17 + 8 unequal charges on the sphere S² with the long-range repulsion −r

25 classical particles lie on the unit sphere in ℝ³: 17 of kind A with charge q = 1 and 8 of kind B with charge q = 2. A pair at chord distance r has the energy qq′ times −r. Enclose the lowest total energy E₀.

Bounds are rounded outwards (lower ones down, upper ones up). Unless stated otherwise, gaps come from the printed bounds.

With t = x·y = 1 − r²/2, two unit charges have f(t) = −(2 − 2t)^(1/2). The zonal polynomials of S² are P₁ = t, P₂ = (3t² − 1)/2, P₃ = (5t³ − 3t)/2, P₄ = (35t⁴ − 30t² + 3)/8, … By the addition theorem, Σ_ij z_i z_j P_k(t_ij) ≥ 0 for any weights z.

First take z = q. Then any h = Σ c_k P_k ≤ f with c₁, c₂, … ≥ 0 gives E₀ ≥ [1089c₀ − 49h(1)]/2, as Σq = 33 and Σq² = 49. That is the Delsarte–Yudin problem for M = 1089/49 ≈ 22.224 equal particles. If their low multipoles vanished, a particle's partners would have Σ t^j = M⟨t^j⟩ − 1, with the uniform average ⟨t^j⟩, that is −1, 6.4082, −1, 3.4449, −1, 2.1749, … The best h of degree m touches f at the nodes t of their Gauss or Radau rule, with weights w, and proves 24.5 Σ w f. The table skips some m, and uses the unrounded t and w.
m | t (w) | f(t) | lower bound
1 | −0.047 (21.22) | −1.447 | −752.6
2 | −1 (5.27), 0.267 (15.96) | −2.000, −1.210 | −731.33
3 | −0.602 (10.46), 0.493 (10.76) | −1.790, −1.007 | −724.48
4 | −1 (2.3), −0.339 (10.64), 0.591 (8.29) | −2.000, −1.636, −0.9048 | −722.72
5 | −0.795 (5.61), −0.087 (9.12), 0.656 (6.49) | −1.895, −1.474, −0.8300 | −722.006
7 | −0.908 (2.63), −0.518 (5.9), 0.095 (7.23), 0.689 (5.46) | −1.954, −1.742, −1.346, −0.7890 | −721.795

A single h touches f at the same t for all pairs, whatever their charges. Instead give pairs of the kinds a and b their own h_ab = c_ab + Σ G_k[a, b] P_k ≤ f. If the matrices G_k are positive semidefinite, each multipole term T_k = ½ Σ_ij q_i q_j G_k[a_i, a_j] P_k(t_ij) is nonnegative, and E is a constant plus Σ_pairs qq′(f − h_ab) + Σ T_k. A certificate of degree 4, checked in interval arithmetic, is
h_AA = −1.341911 + 0.78212 P₁ + 0.1633 P₂ + 0.05831 P₃ + 0.01904 P₄
h_AB = −1.342641 + 0.77751 P₁ + 0.1577 P₂ + 0.05204 P₃ + 0.01449 P₄
h_BB = −1.343826 + 0.77293 P₁ + 0.1523 P₂ + 0.04664 P₃ + 0.01109 P₄
The G_k pass an exact positivity test, with determinants 2.2×10⁻⁶, 1.3×10⁻⁶, 1.1×10⁻⁵, 1.2×10⁻⁶. The constant is qq′c_ab for each pair, less ½q² Σ_k G_k[a, a] for each particle:
E₀ ≥ 136 × (−1.341911) + 272 × (−1.342641) + 112 × (−1.343826) − 8.5 × 1.02277 − 16 × 0.98296 = −722.627665.

Semidefinite programs give the best certificates. The middle columns are the dual optimum's nearest shell with at least 0.05 partners, as t (partners), and are uncertified.
degree | A around A | A around B | B around B | lower bound | seconds
1 | −0.015 (16) | −0.048 (17) | −0.083 (7) | −752.5 | 0.06
2 | 0.312 (12.56) | 0.265 (12.19) | 0.216 (5.59) | −731.27 | 0.07
4 | 0.653 (7.43) | 0.582 (5.14) | 0.511 (3.76) | −722.627 | 0.2
6 | 0.768 (4.81) | 0.661 (3.4) | 0.567 (3.25) | −721.694 | 0.3
8 | 0.788 (4.59) | 0.686 (2.11) | 0.573 (3.89) | −721.6098 | 0.3
13 | 0.791 (4.72) | 0.686 (1.58) | 0.583 (4.08) | −721.5978 | 0.4
22 | 0.791 (4.66) | 0.686 (1.68) | 0.583 (3.99) | −721.5969 | 0.7

The best of 800 numerical descents (point group C1) has its nearest pairs in these ranges (up to four in a row).
pairs | t (partners) | energy of all such pairs
A around A | 0.83 to 0.74 (3.41), 0.65 (0.12), 0.59 (0.12), 0.51 to 0.21 (3.76) | −181.6183
A around B | 0.72 to 0.63 (3.63), 0.34 to −0.004 (4.88), −0.12 to −0.25 (2.25), −0.33 to −0.9 (5.75) | −382.9816
B around B | 0.59 to 0.57 (2.5), 0.07 to −0.03 (1.25), −0.14 (0.25), −0.31 to −0.33 (0.75) | −156.9775
So −721.5969 ≤ E₀ ≤ −721.5774. Relative to the correlation energy (the 28.24 saved over random positions), the gap is 0.77% with a single h of degree 7, and with matrices 109% at degree 1, 34% at 2, 3.7% at 4, 0.41% at 6, 0.11% at 8, 0.072% at 13 and 0.069% at 22.

From unrounded values, the last gap comes from f − h on AA pairs (29%), f − h on AB pairs (11%), T₅ (11%), T₄ (7%) and other terms, each no larger (42% in all). In the degree-22 certificate, the top eigenvectors of G₁, G₂, …, times the charges, weight a B 1.98, 1.9, 1.74, 1.48, 1.12 times as much as an A, against the charge ratio 2.